The one-dimensional soft-Coulomb model of [H–He–H–H]⁺

Four electrons on a continuous line repel by w(r) = 1/√(r² + 0.5625), in atomic units. Fixed nuclei of charges 1, 2, 1 and 1 at x = −4.5, −1.5, 1.5 and 4.5 attract each with v(x) = −1/√((x + 4.5)² + 0.5625) − 2/√((x + 1.5)² + 0.5625) − 1/√((x − 1.5)² + 0.5625) − 1/√((x − 4.5)² + 0.5625). E is the lowest singlet, and E′ the lowest triplet. Nuclear repulsion is not included.

Bounds, including those on v, orbital energies and Onsager's cost, are rounded outwards (lower ones down, upper ones up). Gaps and the percentage recovered come from the printed numbers.

Cutting the line at ±12 with Neumann conditions can only lower E, and v ≥ −0.458 outside. With one, two, three or four electrons out there, their repulsion dropped and the rest bounded as below, the energy is at least −6.052 − 0.458 = −6.510, −4.655 − 2 × 0.458 = −5.571, −2.757 − 3 × 0.458 = −4.131 or −4 × 0.458 = −1.832. So a lower bound for |x| < 12 holds on the whole line, up to −6.510.

At the nuclei, v(−4.5) = −4/3 − 2/√9.5625 − 1/√36.5625 − 1/√81.5625 = −2.256, v(−1.5) = −1/√9.5625 − 8/3 − 1/√9.5625 − 1/√36.5625 = −3.479, v(1.5) = −1/√36.5625 − 2/√9.5625 − 4/3 − 1/√9.5625 = −2.469 and v(4.5) = −1/√81.5625 − 2/√36.5625 − 1/√9.5625 − 4/3 = −2.098. Inside the cuts, orbitals 1 to 5 have energies of at least −2.757, −2.088, −1.876, −1.663, −1.439. Dropping w gives E ≥ −2 × 2.757 − 2 × 2.088 = −9.690.

Onsager: w is positive definite, so the four electrons with countercharges 0.6, 1.4, 0.8 and 0.6 at −4.5, −1.5, 1.5 and 4.5 have energy ≥ 0, self-terms included. In place of their repulsion, v becomes −0.4/√((x + 4.5)² + 0.5625) − 0.6/√((x + 1.5)² + 0.5625) − 0.2/√((x − 1.5)² + 0.5625) − 0.4/√((x − 4.5)² + 0.5625), at a cost of ½(4 + 0.6² + 1.4² + 0.8² + 0.6²)w(0) + 2.44w(3) + 1.32w(6) + 0.36w(9) ≤ 5.928. The new levels inside the cuts give E ≥ −2 × 0.763 − 2 × 0.557 − 5.928 = −8.568, recovering 42% of w's effect (about 2.69).

A preliminary trial state gives E ≤ −6.98. Bazley's inequality w ≥ P[P(w + c)⁻¹P]⁻¹P − c holds for any projection P and shift c > 0. If P keeps the orbital products with energy under the cutoff −6.98 + 6c, all others stay at or above −6.98, and a finite matrix gives the bound. Projected singly, the pairs in the orbitals (1,1,2,2), even or odd under exchange, would trade means for harmonic means:
pair | number | ⟨w⟩ | 1/⟨1/(w + 0.1)⟩ − 0.1
(1,1) even | 1 | 0.943 | 0.837
(1,2) odd | 3 | 0.481 − 0.064 ≈ 0.417 | 0.364
(1,2) even | 1 | 0.481 + 0.064 ≈ 0.545 | 0.426
(2,2) even | 1 | 0.663 | 0.467
First order is about −9.690 + 0.943 + 3 × 0.417 + 0.545 + 0.663 ≈ −6.288. The cutoff −6.38 keeps 268 singlets and gives −7.016. The best trial state's main configurations in the first eight orbitals have these uncertified weights.
orbitals | energy | in that matrix's lowest state | in the best trial state
(1,1,2,4) | −2 × 2.757 − 2.088 − 1.663 = −9.265 | 0.4064 | 0.4034
(1,1,2,2) | −2 × 2.757 − 2 × 2.088 = −9.690 | 0.1620 | 0.1593
(1,1,3,3) | −2 × 2.757 − 2 × 1.876 = −9.266 | 0.0972 | 0.0891
(1,2,3,4) | −2.757 − 2.088 − 1.876 − 1.663 = −8.384 | 0.0462 | 0.0550
(1,1,4,4) | −2 × 2.757 − 2 × 1.663 = −8.840 | 0.0541 | 0.0517
(1,1,3,4) | −2 × 2.757 − 1.876 − 1.663 = −9.053 | 0.0453 | 0.0412
(1,1,3,5) | −2 × 2.757 − 1.876 − 1.439 = −8.829 | 0.0354 | 0.0332
all others | – | 0.1534 | 0.1671

Rayleigh–Ritz with walls at ±12 gives upper bounds, and gaps are relative to w's effect, 2.69.
c | cutoff | Neumann states | lower | upper | gap | time
0.1 | −6.38 | 268 | −7.016 | −6.995 | 0.78% | 0.22 s
0.3 | −5.18 | 863 | −7.0059 | −6.9980 | 0.29% | 0.83 s
With fewer states, Neumann cuts at ±6 give −7.115 inside but only −7.341 outside, and walls there give −6.892. Neumann cuts at ±8 give −7.012 inside and −6.822 outside, and walls there give −6.995. Altogether −7.0059 ≤ E ≤ −6.9980.

The same method encloses the other state.
state | bound without w (inside the cuts) | main orbitals and weight | lower | upper | minus E
lowest triplet | −9.478 | (1,1,2,3), 33% | −6.9926 | −6.9843 | [0.0054, 0.0216]

Moving the four nuclei gives:
spacings | nuclear repulsion | that plus E | E′ − E (≥ 0 by Lieb–Mattis)
2, 2, 2 | 5w(2) + 3w(4) + w(6) = 3.2434 | [−4.9607, −4.9514] | [0.0949, 0.1141]
2.5, 2.5, 2.5 | 5w(2.5) + 3w(5) + w(7.5) = 2.6417 | [−4.8708, −4.8629] | [0.0286, 0.0505]
3, 3, 3 | 5w(3) + 3w(6) + w(9) = 2.22377 | [−4.7822, −4.7742] | [0.0054, 0.0216]
3.5, 3.5, 3.5 | 5w(3.5) + 3w(7) + w(10.5) = 1.9180 | [−4.719, −4.705] | [0, 0.019]
4.5, 4.5, 4.5 | 5w(4.5) + 3w(9) + w(13.5) = 1.5021 | [−4.647, −4.623] | [0, 0.026]
The total rises at each step outwards.